Ground-state bootstrap of a triangle of quartic oscillators with a tail

On the whole of ℝ⁴, with ħ = 1, H = ½(p_x² + p_y² + p_z² + p_w²) + V and
  V = 0.5(x⁴ + y⁴ + z⁴ + w⁴) + 0.25x²y² + [(x² − z²)² + (y² − z²)² + (z² − w²)²].
Bound the ground energy E₀ on both sides.

Bounds, including derived ones, are rounded outwards (lower ones down, upper ones up). Widths and growth factors come from the printed numbers, and keep two significant digits.

Expanded, V = 1.5x⁴ + 0.25x²y² − 2x²z² + 1.5y⁴ − 2y²z² + 3.5z⁴ − 2z²w² + 1.5w⁴. The ground state is invariant under w → −w, z → −z, y → −y, x → −x and (x, y) → (y, x). The partial derivatives of V are
  V_x = 6x³ + 0.5xy² − 4xz²
  V_y = 0.5x²y + 6y³ − 4yz²
  V_z = −4x²z − 4y²z + 14z³ − 4zw²
  V_w = −4z²w + 6w³
Stationarity, ⟨[H, O]⟩ = 0, gives
  O = xp_x: ⟨p_x²⟩ = 6⟨x⁴⟩ + 0.5⟨x²y²⟩ − 4⟨x²z²⟩
  O = zp_z: ⟨p_z²⟩ = −4⟨x²z²⟩ − 4⟨y²z²⟩ + 14⟨z⁴⟩ − 4⟨z²w²⟩
  O = wp_w: ⟨p_w²⟩ = −4⟨z²w²⟩ + 6⟨w⁴⟩
So E₀ = ⟨ε⟩, with ε = 4.5x⁴ + 0.75x²y² − 6x²z² + 4.5y⁴ − 6y²z² + 10.5z⁴ − 6z²w² + 4.5w⁴.

Every state has ⟨O†O⟩ ≥ 0, and the ground state also has ⟨O†[H, O]⟩ ≥ 0, as O cannot lower its energy. For O = ∂_x + W, with a polynomial W, these are ⟨P⟩ ≥ 0 and ⟨N⟩ ≥ 0, where
  P = xV_x + W² − W_x, N = ½V_xx − 2WV_x + 0.5|∇W|², and likewise in the other variables.

From below:
  O = ∂_x + 1.1x: P₁ = 6x⁴ + 0.5x²y² − 4x²z² + 1.21x² − 1.1
  O = ∂_y + 1.1y: P₂ = 0.5x²y² + 6y⁴ − 4y²z² + 1.21y² − 1.1
  O = ∂_z + z: P₃ = −4x²z² − 4y²z² + 14z⁴ − 4z²w² + z² − 1
  O = ∂_w + w: P₄ = −4z²w² + 6w⁴ + w² − 1
  ε − 0.5P₁ − 0.5P₂ − 0.5P₃ − 0.5P₄ = 1.5x⁴ + 0.25x²y² − 2x²z² + 1.5y⁴ − 2y²z² + 3.5z⁴ − 2z²w² + 1.5w⁴ − 0.605x² − 0.605y² − 0.5z² − 0.5w² + 2.1
This equals 1.5 + vᵀGv, where the positive pivots of G's Gaussian elimination show that it is a sum of squares:
  v = (w², z², y², x², 1), G = [1.5, −1, 0, 0, −0.25; −1, 3.5, −1, −1, −0.25; 0, −1, 1.5, 0.125, −0.3025; 0, −1, 0.125, 1.5, −0.3025; −0.25, −0.25, −0.3025, −0.3025, 0.6], pivots ≈ 1.5, 2.8, 1.1, 1.1, 0.057
Hence E₀ ≥ 1.5.

From above:
  O = ∂_x + 3.6x: N₅ = −43.2x⁴ − 3.6x²y² + 28.8x²z² + 9x² + 0.25y² − 2z² + 6.48
  O = ∂_y + 3.6y: N₆ = −3.6x²y² − 43.2y⁴ + 28.8y²z² + 0.25x² + 9y² − 2z² + 6.48
  O = ∂_z + 5.5z: N₇ = 44x²z² + 44y²z² − 154z⁴ + 44z²w² − 2x² − 2y² + 21z² − 2w² + 15.125
  O = ∂_w + 3.7w: N₈ = 29.6z²w² − 44.4w⁴ − 2z² + 9w² + 6.845
  −ε − 0.14N₅ − 0.14N₆ − 0.091N₇ − 0.14N₈ = 1.548x⁴ + 0.258x²y² − 2.036x²z² + 1.548y⁴ − 2.036y²z² + 3.514z⁴ − 2.148z²w² + 1.716w⁴ − 1.113x² − 1.113y² − 1.071z² − 1.078w² − 4.149075
This equals −6.3 + vᵀGv:
  v = (w², z², y², x², 1), G = [1.716, −1.074, 0, 0, −0.539; −1.074, 3.514, −1.018, −1.018, −0.5355; 0, −1.018, 1.548, 0.129, −0.5565; 0, −1.018, 0.129, 1.548, −0.5565; −0.539, −0.5355, −0.5565, −0.5565, 2.150925], pivots ≈ 1.7, 2.8, 1.2, 1.1, 0.12
Hence E₀ ≤ 6.3.

Give weight 1 to x, y, z and w and weight 2 to each momentum. Both conditions, for all O up to a total weight, and stationarity, for products of two such O, form a semidefinite program in the moments. Its least and greatest ⟨H⟩ bound E₀, and its duals are checked exactly. The width between the bounds is relative to the zero-point energy, E₀ − min V ≈ 2.99.

constraints | free moments | lower | upper | width | seconds
⟨V⟩ with position moments only | 10 | 0 | none | — | 0.07
weight 2, without ⟨O†[H, O]⟩ ≥ 0 | 10 | 1.55 | none | — | 0.1
weight 2 (19 operators) | 10 | 1.55 | 6.18 | 1.5 | 0.1
weight 3 (55 operators) | 27 | 2.965 | 3.23 | 0.089 | 0.5
weight 4 (140 operators) | 60 | 2.98642 | 2.9953 | 0.0030 | 2
weight 5 (316 operators) | 127 | 2.9868980 | 2.986966 | 2.3×10⁻⁵ | 10
weight 6 (660 operators) | 245 | 2.98690673 | 2.98690734 | 2.0×10⁻⁷ | 100

Trial states give E₀ ≤ 3.001 (Hartree product) and E₀ ≤ 2.9869097 (15 oscillator states a variable). The bootstrap's upper bound passes the first at weight 4.

With constraints left out at weight 4, each bound's distance from the opposite end of the best interval, [2.98690673, 2.98690734], grows by the factor in brackets:

restriction | lower | upper
momenta appear in no product | 2.947 (×82) | 6.18 (×380)
no O above weight 2 mixes variables | 2.88 (×220) | 3.31 (×38)
⟨O†O⟩ only without momenta | 1.87 (×2300) | 3.63 (×77)
no O of weight 4 acts on x or y | 2.975 (×24) | 3.11 (×15)
no O of weight 4 acts on w | 2.9808 (×13) | 3.061 (×8.8)

The same constraints bound other means. The further columns are uncertified.

mean of | certified at weight 4 | a loose optimum at weight 2, without ⟨O†[H, O]⟩ ≥ 0 | Hartree product state
x² | [0.2713, 0.2734] | 0.4720 | 0.27
z² | [0.2307, 0.2344] | 0.49 | 0.23
w² | [0.2750, 0.2774] | 0.49 | 0.27
x²y² | [0.0730, 0.0749] | 0.22 | 0.073
z²w² | [0.0682, 0.0705] | 0.24 | 0.063
y²w² | [0.0749, 0.0768] | 0.23 | 0.074
x⁴ | [0.1972, 0.1984] | 0.2228 | 0.19
p_x² | [0.9497, 0.9525] | 0.53 | 0.95

The loose optimum has ⟨x⁴⟩/⟨x²⟩² = 1.00, as if |x| took a single value, while the true ratio is in [2.638, 2.696]. O = w + 0.01x²w + 0.01y²w + 0.07z²w − 0.11w³ has zero mean, ⟨O[H, O]⟩ ≤ 0.4411 and ⟨O²⟩ ≥ 0.245, so E₁ − E₀ ≤ 1.801 (diagonalization gives 1.782). The variance of x is at least 0.271, so the dipole sum rule makes its polarizability at least 4 × 0.271² ≥ 0.293.